Handy–Bessis bounds for the asymmetric double well 0.5x⁶ − x⁵ − x⁴ − 0.25x³ − 10x²

A particle on the whole line has H = ½p² + V, with V = 0.5x⁶ − x⁵ − x⁴ − 0.25x³ − 10x² and ħ = m = 1. V has a local minimum of −82.0 at x ≈ 2.60; a local minimum of −13.6 at x ≈ −1.43; a local maximum of 0 at x = 0. Bound the lowest level, E₀.

Bounds, including derived ones, are rounded outwards (lower ones down, upper ones up). Widths come from the printed numbers.

The lowest state has no node, so μₜ = ∫xᵗψ dx are the moments of a positive measure. For a test function h, (H − E)h = R with
  R = −0.5h″ + (0.5x⁶ − x⁵ − x⁴ − 0.25x³ − 10x² − E)h.
At E = E₀, ∫Rψ dx = 0. Taking h = xᵗ gives
  0.5μₜ₊₆ − μₜ₊₅ − μₜ₊₄ − 0.25μₜ₊₃ − 10μₜ₊₂ − Eμₜ − 0.5t(t − 1)μₜ₋₂ = 0
With μ₀ = 1, in terms of E, μ₁, μ₂, μ₃, μ₄ and μ₅,
  μ₆ = 2E + 20μ₂ + 0.5μ₃ + 2μ₄ + 2μ₅
  μ₇ = 4E + 2Eμ₁ + 40μ₂ + 21μ₃ + 4.5μ₄ + 6μ₅
  μ₈ = 2 + 12E + 4Eμ₁ + 120μ₂ + 2Eμ₂ + 43μ₃ + 33μ₄ + 16.5μ₅
  μ₉ = 4 + 33E + 6μ₁ + 12Eμ₁ + 330μ₂ + 4Eμ₂ + 128.25μ₃ + 2Eμ₃ + 76μ₄ + 66μ₅

Their Hankel matrix must be positive. For instance,
  μ₄μ₆ − μ₅² = 2Eμ₄ + 20μ₂μ₄ + 0.5μ₃μ₄ + 2μ₄² + 2μ₄μ₅ − μ₅² ≥ 0
Where that fails, some h has R > 0, which the integral above forbids at E₀. At E = −79,
  h = x⁴ − 10x³ + 37x² − 60x + 36.07
  h″ = 12x² − 60x + 74
  R = 0.5x¹⁰ − 6x⁹ + 27.5x⁸ − 57.25x⁷ + 33.535x⁶ + 114.68x⁵ − 312.07x⁴ − 199.0175x³ + 2556.3x² − 4710x + 2812.53
R is positive, with minimum 0.033 at x ≈ 2.64. As h > 0 too, the local energy E + R/h exceeds E, and E₀ > −79 (Barta).
At E = −69,
  h = x⁶ − 15.5x⁵ + 98.7x⁴ − 330.4x³ + 613.4x² − 599.43x + 241.29
  h″ = 30x⁴ − 310x³ + 1184.4x² − 1982.4x + 1226.8
  R = 0.5x¹² − 8.75x¹¹ + 63.85x¹⁰ − 248.65x⁹ + 532.275x⁸ − 452.39x⁷ − 728.725x⁶ + 2439.29x⁵ + 569.8675x⁴ − 16708.6225x³ + 39319.5x² − 40369.47x + 16035.61
R is positive, with minimum 0.020 at x ≈ 2.26. Here h changes sign at x ≈ 2.12 and 3.00. Kept only where h < 0, so that hR < 0, the test function is a trial state of energy below E, so E₀ < −69.
The table has the best bounds found as more moments are used, each with an exactly checked h. Diagonalization guides the search for E. The interval's width is relative to the first excitation energy, E₁ − E₀ ≈ 14.2.

moments up to | matrix size | E₀ | width | seconds
x⁶ | 4 | ≥ −82.1 | — | 0.02
x⁸ | 5 | ≥ −82.1 | — | 0.03
x¹⁰ | 6 | ≥ −77.6 | — | 0.03
x¹² | 7 | [−77.3, −70.5] | 0.48 | 0.04
x¹⁴ | 8 | [−75.8, −72.6] | 0.23 | 0.05
x¹⁶ | 9 | [−75.11, −73.7] | 0.099 | 0.06
x²⁰ | 11 | [−74.72, −74.46] | 0.018 | 0.1
x²⁴ | 13 | [−74.667, −74.618] | 0.0035 | 0.1
x²⁸ | 15 | [−74.646, −74.6360] | 7.0×10⁻⁴ | 0.2
x³² | 17 | [−74.6400, −74.6378] | 1.5×10⁻⁴ | 0.3
x⁴⁰ | 21 | [−74.63935, −74.639223] | 8.9×10⁻⁶ | 0.7

Any positive factor may multiply both the measure and the test function, which changes the recursion. With moments up to x¹⁶, and factors scaled to the diagonalized state's size:

factor | E₀ | width
exp(−0.016x²) | [−75.09, −73.7] | 0.098
exp(−0.04x²) | [−75.06, −73.6] | 0.10
exp(−0.1x²) | [−75.01, −73.6] | 0.099
exp(−0.001x⁴) | [−75.08, −73.7] | 0.097
exp(−0.003x⁴) | [−75.03, −73.7] | 0.094
exp(−0.007x⁴) | [−74.95, −73.7] | 0.088

With the factor exp(−0.007x⁴),
  R = −0.5h″ + 0.028x³h′ + (0.499608x⁶ − x⁵ − x⁴ − 0.25x³ − 9.958x² − E)h
  0.499608μₜ₊₆ − μₜ₊₅ − μₜ₊₄ − 0.25μₜ₊₃ + 0.002(14t − 4979)μₜ₊₂ − Eμₜ − 0.5t(t − 1)μₜ₋₂ = 0
At E = −78,
  h = x⁶ − 10x⁵ + 40x⁴ − 94x³ + 176x² − 249x + 162.8
  h′ = 6x⁵ − 50x⁴ + 160x³ − 282x² + 352x − 249
  h″ = 30x⁴ − 200x³ + 480x² − 564x + 352
  R = 0.499608x¹² − 5.99608x¹¹ + 28.98432x¹⁰ − 77.213152x⁹ + 134.641008x⁸ − 118.222392x⁷ − 138.0038176x⁶ + 190.356x⁵ + 1261.698x⁴ − 4800.13x³ + 11866.8376x² − 19140x + 12522.4
R is positive, with minimum 0.36 at x ≈ 2.60. Also h > 0, so E₀ > −78.
At E = −73,
  h = x⁸ − 17x⁷ + 123.6x⁶ − 501x⁵ + 1235.8x⁴ − 1895.76x³ + 1763.27x² − 908.92x + 199.646
  h′ = 8x⁷ − 119x⁶ + 741.6x⁵ − 2505x⁴ + 4943.2x³ − 5687.28x² + 3526.54x − 908.92
  h″ = 56x⁶ − 714x⁵ + 3708x⁴ − 10020x³ + 14829.6x² − 11374.56x + 3526.54
  R = 0.499608x¹⁴ − 9.493336x¹³ + 77.7515488x¹² − 357.153608x¹¹ + 989.3315664x¹⁰ − 1546.88286208x⁹ + 529.10979816x⁸ + 3047.25429664x⁷ − 3453.552061232x⁶ − 17228.80926x⁵ + 70927.08446x⁴ − 124404.8159x³ + 119315.835132x² − 60663.88x + 12810.888
R is positive, with minimum 0.0042 at x ≈ 2.78. Here h changes sign at x ≈ 2.04 and 3.01, so E₀ < −73.

moments up to | E₀ with this factor | width | seconds
x⁶ | ≥ −82.0 | — | 0.02
x⁸ | [−81.7, 0.8] | 5.8 | 0.05
x¹⁰ | [−77.8, −20.3] | 4.0 | 0.06
x¹² | [−76.7, −69.6] | 0.50 | 0.06
x¹⁴ | [−75.9, −73.4] | 0.18 | 0.06
x¹⁶ | [−74.95, −73.7] | 0.088 | 0.08
x²⁰ | [−74.72, −74.51] | 0.015 | 0.1
x²⁴ | [−74.665, −74.628] | 0.0026 | 0.2
x²⁸ | [−74.6428, −74.6356] | 5.1×10⁻⁴ | 0.3
x³² | [−74.63975, −74.6382] | 1.1×10⁻⁴ | 0.4
x⁴⁰ | [−74.639299, −74.639224] | 5.3×10⁻⁶ | 0.7

Let E* be the lowest level for V = 0.5x⁶ − x⁵ − x⁴ − 0.25x³ − 5x². With test functions exp(−0.007x⁴) h,
  R = −0.5h″ + 0.028x³h′ + (0.499608x⁶ − x⁵ − x⁴ − 0.25x³ − 4.958x² − E)h
  0.499608μₜ₊₆ − μₜ₊₅ − μₜ₊₄ − 0.25μₜ₊₃ + 0.002(14t − 2479)μₜ₊₂ − Eμₜ − 0.5t(t − 1)μₜ₋₂ = 0
  μ₆ = (125000E + 619750μ₂ + 31250μ₃ + 125000μ₄ + 125000μ₅)/62451
  μ₇ = (15625000000E + 7806375000Eμ₁ + 77468750000μ₂ + 42391678750μ₃ + 17576593750μ₄ + 23431375000μ₅)/3900127401
At E = −47,
  h = x⁴ − 10x³ + 37x² − 60.1x + 36.34
  h′ = 4x³ − 30x² + 74x − 60.1
  h″ = 12x² − 60x + 74
  R = 0.499608x¹⁰ − 5.99608x⁹ + 27.485496x⁸ − 57.2764408x⁷ + 38.90975472x⁶ + 63.25x⁵ − 155.689x⁴ − 182.792x³ + 1552.82628x² − 2794.7x + 1670.98
R is positive, with minimum 0.043 at x ≈ 2.46. Also h > 0, so E* > −47.
At E = −37,
  h = x⁶ − 15x⁵ + 91x⁴ − 285.3x³ + 487.6x² − 432x + 155.85
  h′ = 6x⁵ − 75x⁴ + 364x³ − 855.9x² + 975.2x − 432
  h″ = 30x⁴ − 300x³ + 1092x² − 1711.8x + 975.2
  R = 0.499608x¹² − 8.49412x¹¹ + 59.464328x¹⁰ − 218.7881624x⁹ + 436.8688608x⁸ − 368.610656x⁷ − 310.3970932x⁶ + 989.8022x⁵ + 913.9348x⁴ − 8315.3025x³ + 16722.4957x² − 15128.1x + 5278.85
R is positive, with minimum 0.040 at x ≈ 2.82. Here h changes sign at x ≈ 1.87 and 2.90, so E* < −37.
Moments up to x⁴⁰ put E* in [−43.53811, −43.53797], and E* − E₀ in [31.101114, 31.101329].